Two-sided bounds on the π ionization energies of phenylboronic acid

Phenylboronic acid, C₆H₇BO₂, has the SMILES OB(O)c1ccccc1, whose order numbers its heavy atoms. It is held planar, with these (y, z) in Å and their images under y → −y: O1 (1.21, −2.57), B2 (0, −1.92), C4 (0, −0.36), C5 (1.21, 0.36), C6 (1.21, 1.76), C7 (0, 2.46), H on O1 (1.15, −3.54). The other hydrogens lie on the outer bisectors, with C–H = 1.09 Å. Ĥ is the Coulomb Hamiltonian of 8 of its 10 valence π electrons (56 electrons in all are frozen) in 8 orbitals: π₂² π₃² π₄² π₅² of Hartree–Fock (RHF) in 6-31G, and the 4 virtual π combinations closest to the STO-3G space. Its rounded integrals define a finite-basis problem, not the continuum one. Energies are in eV, with totals counted from E(RHF) = −405.664 Eh. The Fock levels are π₂ −13.88 (50% each on O1 and O3), π₃ −13.23, π₄ −8.89 (34% on C4), π₅ −8.77 (26% each on C6 and C8), π₆ 5.24 (26% on B2), π₇ 6.69 (26% each on C5 and C9), π₈ 9.31 (44% on B2) and π₉ 13.28 (24% on C4). Percentages are uncertified weights of orbitals on atoms and, below, of vectors in excitations i → a of the RHF determinant (only the largest are listed).

ψ is the lowest of 900 ¹A₁ states (in C₂v). Bound the vertical ionization energies I₁ ≤ I₂ ≤ …, counted within each symmetry, to ²A₂ and ²B₁ states of C₆H₇BO₂⁺ in the same orbitals, with trial spaces of up to n + 1 holes and n particles (1h, 2h1p, …) and sharp floors under higher levels. Bounds are rounded outwards. Widths are taken from the printed bounds; other table entries, intermediate steps and diagnostics use unrounded values.

As exceptions, the intervals for I + ε and comparisons between bounds come from the printed numbers. In the tables, the Ritz value θ₁ is an upper bound, and so is rounded up.

A converged Temple bound fixes ψ's energy at −1.9380. Counted from there, Ritz values θ_j are upper bounds on I_j. Let W be the Gram matrix of their residuals, with W₁₁ = σ₁². Let β_m be level m + 1, rounded down after an untimed diagonalization and proved by a Cholesky factorization, so that I_(m+1) ≥ β_m. If θ_m < β_m, the eigenvalues of the m×m matrix θ_j δ_jk − W_jk/√((β_m − θ_j)(β_m − θ_k)) are lower bounds on I₁ to I_m (Lehmann; Temple for m = 1).

²A₂ has 1170 states, beginning with 90% π₅ hole, 86% π₂ hole, 42% π₄ π₅ → π₆ and 25% π₅² → π₇, and β₁ = 13.54, β₂ = 15.11 and β₃ = 16.42. The bare π₅ hole has θ = 8.773 + 1.938, and 29% of its variance is from 2h1p terms; its largest part is 11% π₃ π₄ → π₇. At 3h2p, θ₁ = 8.918, θ₂ = 13.714, W₁₁ = 2.902, W₂₂ = 5.522 and |W₁₂| = 0.06488. Temple gives I₁ ≥ 8.918 − 2.902/(13.54 − 8.918) ≈ 8.29. For m = 2 the diagonal is 8.918 − 2.902/6.192 = 8.45 and 13.714 − 5.522/1.396 = 9.76, and the coupling 0.06488/√(6.192×1.396) = 0.0221, so I₁ ≥ 8.44 and I₂ ≥ 9.75.
space | size | ms | θ₁ | σ₁ | I₁ ≥ (m = 1) | I₁ ≥ (m = 2) | I₁ ≥ (m = 3) | I₂ without β₁
1h | 2 | 3 | 10.72 | 6.01 | −2.06 | – | – | ≤ 15.82
2h1p | 34 | 3 | 9.95 | 5.05 | 2.84 | – | – | ≤ 15.33
3h2p | 206 | 4 | 8.92 | 1.70 | 8.29 | 8.44 | −9.67 | [9.75, 13.72]
4h3p | 585 | 25 | 8.87 | 1.01 | 8.64 | 8.70 | 8.73 | [12.51, 13.63]
5h4p | 967 | 110 | 8.8445 | 0.138 | 8.8403 | 8.8413 | 8.8418 | [13.514, 13.552]
6h5p | 1137 | 190 | 8.8442 | 0.0648 | 8.8433 | 8.8435 | 8.8436 | [13.533, 13.551]
At 4h3p, m = 3 is 1.6 times as tight as Temple. At 3h2p, m = 3 is 30 times looser than Temple.

²B₁ has 1182 states, beginning with 90% π₄ hole, 72% π₃ hole, 43% π₄ π₅ → π₇ and 27% π₅² → π₆, and β₁ = 12.02, β₂ = 15.20 and β₃ = 16.28. The bare π₄ hole has θ = 8.893 + 1.938, and 29% of its variance is from 2h1p terms; its largest part is 13% π₄ π₅² → π₇². At 3h2p, Temple gives I₁ ≥ 9.020 − 1.734²/(12.02 − 9.020) ≈ 8.01.
space | size | ms | θ₁ | σ₁ | I₁ ≥ (m = 1) | I₁ ≥ (m = 2) | I₁ ≥ (m = 3) | I₂ without β₁
1h | 2 | 5 | 10.84 | 6.10 | −20.45 | −1381 | – | [2.32, 15.17]
2h1p | 34 | 3 | 10.08 | 5.11 | −3.32 | −1.92 | – | [4.98, 13.38]
3h2p | 206 | 5 | 9.03 | 1.73 | 8.01 | 8.53 | −23.94 | [10.73, 12.15]
4h3p | 591 | 28 | 8.97 | 1.03 | 8.61 | 8.79 | 8.81 | [11.74, 12.06]
5h4p | 973 | 110 | 8.9441 | 0.154 | 8.9363 | 8.9402 | 8.9408 | [12.0184, 12.0258]
6h5p | 1147 | 180 | 8.9438 | 0.0685 | 8.9422 | 8.9430 | 8.9431 | [12.0238, 12.0254]
At 5h4p, m = 3 is 2.4 times as tight as Temple. At 3h2p, m = 3 is 32 times looser than Temple.

The best bounds, including those from β, compare with Koopmans' theorem (ε is the Fock level, as rounded) as follows, for the distinct tabulated levels enclosed to within 2 eV:
state | largest part | I | width/I | Koopmans' −ε | I + ε
1 ²A₂ | 90% π₅ hole | [8.8436, 8.8442] | 0.0068% | 8.77 | [0.0736, 0.0742]
1 ²B₁ | 90% π₄ hole | [8.9431, 8.9438] | 0.0078% | 8.89 | [0.0531, 0.0538]
2 ²B₁ | 72% π₃ hole | [12.0238, 12.0254] | 0.013% | 13.23 | [−1.2062, −1.2046]
2 ²A₂ | 86% π₂ hole | [13.54, 13.551] | 0.081% | 13.88 | [−0.340, −0.329]